Delsarte–Yudin bounds for 77 particles on the sphere S² with the long-range repulsion −r^(3/2)

N = 77 classical particles lie on the unit sphere in ℝ³, and r is the chord between two. The energy E sums −r^(3/2) over all 2926 pairs, and E₀ is its minimum.

Bounds are rounded outwards (lower ones down, upper ones up). Gaps come from the printed bounds.

With t = x·y = 1 − r²/2, a pair has f(t) = −(2 − 2t)^(3/4). The zonal polynomials of S² are P₁ = t, P₂ = (3t² − 1)/2, P₃ = (5t³ − 3t)/2, P₄ = (35t⁴ − 30t² + 3)/8, P₅ = (63t⁵ − 70t³ + 15t)/8, P₆ = (231t⁶ − 315t⁴ + 105t² − 5)/16, P₇ = (429t⁷ − 693t⁵ + 315t³ − 35t)/16, … By the addition theorem, each structure factor S_k = 1 + (2/77) Σ_pairs P_k(t) is a sum of squares. For h = Σ c_k P_k,
E = 2964.5 c₀ − 38.5 h(1) + Σ_pairs (f − h) + 38.5 Σ_(k≥1) c_k S_k,
so E₀ ≥ 2964.5 c₀ − 38.5 h(1) if h ≤ f and c₁, c₂, … ≥ 0.

Where should h touch f? The uniform moments are ⟨t^j⟩ = 0, 1/3, 0, 1/5, 0, 1/7, 0, 1/9, 0, … If S₁ to S_m vanished, a particle's 76 partners would have Σ t^j = 77⟨t^j⟩ − 1 = −1, 74/3, −1, 72/5, −1, 10, −1, 68/9, −1, … up to j = m. Rule m, the Gauss or Radau quadrature for these sums, puts w partners at each root t of a polynomial. As f's derivatives are nonnegative, its Hermite interpolant there is an h ≤ f. Each has c_k ≥ 0, and proves E₀ ≥ 38.5 Σ w f. The last column is the rule's own 1 + Σ w P_(m+1)(t), which no real configuration can make negative. The table skips some m, and its entries are calculated from the unrounded t and w.
m | polynomial | t (w) | f(t) | lower bound | S_(m+1)
1 | 76t + 1 | −0.013 (76) | −1.698 | −4970 | −37
2 | (t + 1)(225t − 71) | −1 (18.99), 0.316 (57.01) | −2.828, −1.266 | −4845.7 | −40
3 | 219t² + 6t − 71 | −0.583 (37.96), 0.556 (38.04) | −2.374, −0.9150 | −4809.5 | −28
4 | (t + 1)(355t² − 130t − 71) | −1 (8.43), −0.300 (38.9), 0.666 (28.67) | −2.828, −2.048, −0.7383 | −4799.59 | −30
6 | (t + 1)(2275t³ − 855t² − 975t + 171) | −1 (4.73), −0.582 (24.91), 0.162 (29.43), 0.796 (16.92) | −2.828, −2.373, −1.473, −0.5110 | −4792.89 | −24
7 | 2135t⁴ + 140t³ − 1770t² − 60t + 171 | −0.864 (13.16), −0.351 (24.68), 0.317 (24.71), 0.832 (13.46) | −2.682, −2.108, −1.263, −0.4409 | −4791.79 | −19
11 | 1353t⁶ + 198t⁵ − 1755t⁴ − 180t³ + 555t² + 30t − 25 | −0.934 (6.41), −0.671 (13.5), −0.260 (17.53), 0.205 (17.57), 0.619 (13.71), 0.895 (7.28) | −2.759, −2.471, −2.000, −1.416, −0.8157, −0.3113 | −4790.6980 | −13
14 | degree 8 | −1 (1.12), −0.895 (6.64), …, 0.387 (13.13), 0.693 (10.18), 0.906 (6.02) | −2.828, −2.717, …, −1.164, −0.6929, −0.2860 | −4790.6216 | −4.3
15 | degree 8 | −0.967 (3.21), −0.831 (7.25), …, 0.403 (12.56), 0.698 (9.91), 0.906 (5.96) | −2.794, −2.647, …, −1.143, −0.6855, −0.2850 | −4790.61976 | 5.1
At m = 16, the rule has a root outside (−1, 1). Rule 15 has S₁₇ = 16, S₁₈ = −4.7, S₁₉ = −5.1, S₂₀ = 2.2, S₂₁ = −1.5.

For an explicit h of degree 6, round the nodes to −1, −0.6, −0.6, 0.2, 0.2, 0.8, 0.8 (doubled where h is tangent). Calculated unrounded and shown to 6 decimals, f's divided differences are
order 0: −2.828427, −2.392558, −2.392558, −1.422624, −1.422624, −0.502973, −0.502973
order 1: 1.089673, 1.121512, 1.212418, 1.33371, 1.53275, 1.88615
order 2: 0.079597, 0.113633, 0.151614, 0.331735, 0.589
order 3: 0.028363, 0.047476, 0.128657, 0.428776
order 4: 0.015928, 0.057986, 0.21437
order 5: 0.023366, 0.111703
order 6: 0.049076
h = −2.828427 + 1.089673(t + 1) + 0.079597(t + 1)(t + 0.6) + 0.028363(t + 1)(t + 0.6)² + 0.015928(t + 1)(t + 0.6)²(t − 0.2) + 0.023366(t + 1)(t + 0.6)²(t − 0.2)² + 0.049076(t + 1)(t + 0.6)²(t − 0.2)²(t − 0.8)
= −1.682161 + 1.264043t + 0.158628t² + 0.040137t³ + 0.022652t⁴ + 0.072442t⁵ + 0.049076t⁶
= −1.617744 + 1.319172 P₁ + 0.142065 P₂ + 0.048251 P₃ + 0.020474 P₄ + 0.009199 P₅ + 0.003399 P₆.
Here f − h = (t + 1)(t + 0.6)²(t − 0.2)²(t − 0.8)² f⁽⁷⁾(ξ)/5040 ≥ 0, h(1) = −0.07518 and E₀ ≥ −4793.0.

Rule 15 violates S₁₈ ≥ 0. Linear programs go further, with h ≤ f proved in interval arithmetic.
degree | k > 15 held at S_k ≈ 0 | nearest shells t (w) with w ≥ 0.01, uncertified | lower bound | next S_k ≤ −0.002 (k ≤ 40) | seconds
18 | 18 | 0.404 (12.5), 0.698 (9.89), 0.906 (5.96) | −4790.61968 | S₁₉ = −9.6 | 0.1
19 | 18, 19 | 0.409 (12.2), 0.699 (9.82), 0.906 (5.95) | −4790.61940 | S₂₀ = −8.6 | 0.2
20 | 18, 19, 20 | 0.419 (11.51), 0.7 (9.71), 0.906 (5.94) | −4790.61909 | S₂₁ = −9.5 | 0.2
21 | 18, 19, 20, 21 | 0.443 (9.26), 0.703 (9.49), 0.907 (5.92) | −4790.61869 | S₂₂ = −8.5 | 0.2
40 | 18, 19, 20, 21, 22, 23, 24, 25, 26, 27, 30, 31, 35, 36, 37, 38, 39, 40 | 0.647 (5.34), 0.731 (5.38), 0.907 (5.82) | −4790.61728 | – | 0.3

The best of 501 numerical descents has, numerically, the point group D5, 9 kinds of site and the Delaunay coordinations 5 (×12), 6 (×65), with t from −1 to 0.920. Its verified energy gives −4790.61728 ≤ E₀ ≤ −4790.61015. Random positions average −4729.13, so the correlation energy (the amount that the upper bound saves) is 61.48. Relative to the correlation energy, the gap is 292% at degree 1, 90% at 2, 31% at 3, 15% at 4, 3.7% at 6, 1.9% at 7, 0.14% at 11, 0.019% at 14, 0.016% at 15, 0.016% at 18, 0.015% at 19, 0.015% at 20, 0.014% at 21 and 0.012% at 40.

Of the remaining gap of 0.00713, Σ (f − h) supplies 31.8% (all shares are uncertified, and from unrounded values). Here the trial's pairs are assigned to the relaxed optimum's nearest shell in t, for the first 7 of 17:
r | partners, relaxed | partners, trial | share of gap
0.431 | 5.82 | 5.84 | 29.5%
0.734 | 5.38 | 5.32 | 1.9%
0.840 | 5.34 | 5.58 | 0.3%
1.086 | 9.28 | 9.22 | 0.1%
1.201 | 4.15 | 3.9 | under 0.1%
1.279 | 0.93 | 2.08 | under 0.1%
1.392 | 9.86 | 7.79 | under 0.1%
The S_k supply 68.2%, with 24.0% from those that the next table leaves out. Forbidding P_k at degree 40 adds the last column to the relative gap. A 0 means zero within the solvers' tolerance.
k | c_k | relaxed S_k | trial S_k | share of gap | loss
1 | 1.32 | 0 | 0 | 0% | 3900%
2 | 0.146 | 0 | 1.3×10⁻⁷ | under 0.1% | 233%
11 | 0.000725 | 0 | 0.023 | 9.0% | 0.22%
12 | 0.000389 | 0 | 0.028 | 5.9% | 0.11%
13 | 0.000186 | 0 | 0.031 | 3.1% | 0.048%
14 | 7.30×10⁻⁵ | 0 | 0.11 | 4.4% | 0.012%
15 | 1.87×10⁻⁵ | 0 | 1.7 | 17.6% | 0.0013%
16 | 0 | 11 | 9.0 | 0% | 0
17 | 0 | 2.8 | 0.99 | 0% | 0
18 | 7.42×10⁻⁶ | 0 | 1.1 | 4.2% | 0.0019%

No slack term can exceed the gap, so a ground state has every r ≥ 0.18 (by interval bounds on the last f − h; the trial's least is 0.401) and S₁ ≤ 0.00713/(38.5c₁) ≤ 0.00015, or |Σx| ≤ 0.11.